A particle in a floor plan of eleven rectangles

· · · · A B
C D E F G H
I J K · · ·

The columns are 2, 4, 1, 2, 4 and 4 wide, and the rows, from the top, 1, 3 and 3 high. Bound the lowest eigenvalue λ of the continuum −∇² in the lettered region, with ψ = 0 on its walls. Is the five-point finite-difference eigenvalue a bound here?

Bounds are rounded outwards (lower ones down, upper ones up). Gaps and percentages come from the printed bounds.

Enlarging the region lowers λ, so the enclosing 17×7 box gives λ ≥ π²(1/289 + 1/49) ≥ 0.2355. Rounding it into a disc of the same area 80 also lowers it (Faber–Krahn), so λ ≥ 2.4048²π/80 ≥ 0.2271. Along a wall-to-wall chord of length ℓ, the kinetic energy is at least π²/ℓ² per unit probability. Summed over the axis-parallel chords through a point, 1/ℓ² is 1/289 + 1/36 = 325/10404 in C, D and E; 1/49 + 1/36 = 85/1764 in I, J and K; 1/289 + 1/16 = 305/4624 in G and H; 1/64 + 1/16 = 5/64 in A and B; 1/289 + 1/9 = 298/2601 in F. So λ ≥ 325π²/10404 ≥ 0.3083.

The inscribed 7×6 rectangle CDEIJK gives λ ≤ 85π²/1764 ≤ 0.4756. A better trial state mixes the normalized ground states of three rectangles, each extended by zero: u₁ on CDEIJK (7×6, level 0.4756), u₂ on ABGH (8×4, level 0.7711) and u₃ on CDEFGH (17×3, level 1.131). Where they overlap, (∫uᵢuⱼ, ∫∇uᵢ·∇uⱼ) is (0.283, 0.0876) for u₁u₃; (0.498, 0.324) for u₂u₃. These are rounded to the safe side, and ψ = 50u₁ − u₂ + 4u₃ has ∫ψ² ≥ 2626.216 and ∫|∇ψ|² ≤ 1240.3151, so λ ≤ 0.4723.

Hersch's method gives each shared edge its own number p, and adds p∫ψ² over that edge to the energy on one side and −p∫ψ² on the other, which changes nothing in total. Each rectangle then separates into intervals with these Robin coefficients at their ends (∞ at walls), and λ is at least the lowest rectangle's level. The table gives each interval's two coefficients and its ground state, with rounded constants and coordinates measured within the rectangle, and adds up the exact levels, each rounded down.

rectangle | x ends: ground state | y ends: ground state | level ≥
A | (∞, 0.947): sin(0.637x) | (−0.984, ∞): sin(0.219(1−y)) | 0.4061 + 0.0478 = 0.4539
B | (−0.947, ∞): sinh(0.946(4−x)) | (−0.504, ∞): sin(1.16(1−y)) | −0.8950 + 1.3487 = 0.4537
C | (∞, −0.367): sin(0.435x) | (−0.015, ∞): sin(0.514(3−y)) | 0.1892 + 0.2640 = 0.4532
D | (0.367, 0.474): cos(0.402x − 0.74) | (0.026, ∞): sin(0.540(3−y)) | 0.1615 + 0.2912 = 0.4527
E | (−0.474, 0.784): sinh(0.236(1−x) + 0.31) | (0.459, ∞): sin(0.714(3−y)) | −0.0559 + 0.5098 = 0.4539
F | (−0.784, 0.458): cosh(0.802(2−x) + 0.65) | (∞, ∞): sin(πy/3) | −0.6425 + 1.0966 = 0.4541
G | (−0.458, 0.341): cosh(0.461(4−x) + 0.95) | (∞, 0.984): sin(0.816y) | −0.2130 + 0.6664 = 0.4534
H | (−0.341, ∞): sinh(0.271(4−x)) | (∞, 0.504): sin(0.726y) | −0.0735 + 0.5269 = 0.4534
I | (∞, −0.382): sin(0.411x) | (∞, 0.015): sin(0.533y) | 0.1688 + 0.2840 = 0.4528
J | (0.382, 0.795): sin(0.443(4−x) + 0.51) | (∞, −0.026): sin(0.507y) | 0.1965 + 0.2565 = 0.4530
K | (−0.795, ∞): sin(0.768(1−x)) | (∞, −0.459): sinh(0.368y) | 0.5903 − 0.1356 = 0.4547

Hence λ ≥ 0.4527, set by D. Subdividing tightens this. Each row below uses the optimal p on its grid for the lower bound, and Rayleigh–Ritz with piecewise biquadratic functions for the upper one. Graded parts grow as 1:3:5:… from both ends.

parts per side | numbers p | functions | lower | upper | gap/upper | time
1 | 13 | 27 | 0.4530 | 0.4637 | 2.3% | 7 ms
2 equal | 70 | 141 | 0.4555 | 0.4604 | 1.1% | 10 ms
4 equal | 316 | 633 | 0.4575 | 0.4598 | 0.50% | 30 ms
8 equal | 1336 | 2673 | 0.45862 | 0.45955 | 0.20% | 0.1 s
8 graded | 1336 | 2673 | 0.45901 | 0.45946 | 0.098% | 0.1 s
16 graded | 5488 | 10977 | 0.45931 | 0.45944 | 0.028% | 0.5 s

The certificate's 0.4527 closes 96% of the gap between the chords' 0.3083 and the upper bound 0.45944.

On a box, the five-point Laplacian always underestimates λ. On this region it gives, in floating point:

spacing | inner points | eigenvalue | verdict
1/2 | 273 | 0.45912 | too low
1/3 | 649 | 0.45961 | too high
1/4 | 1185 | 0.45969 | too high
1/6 | 2737 | 0.45967 | too high
1/8 | 4929 | 0.45963 | too high
1/12 | 11233 | 0.45957 | too high

It errs on both sides, so it is no bound of either kind.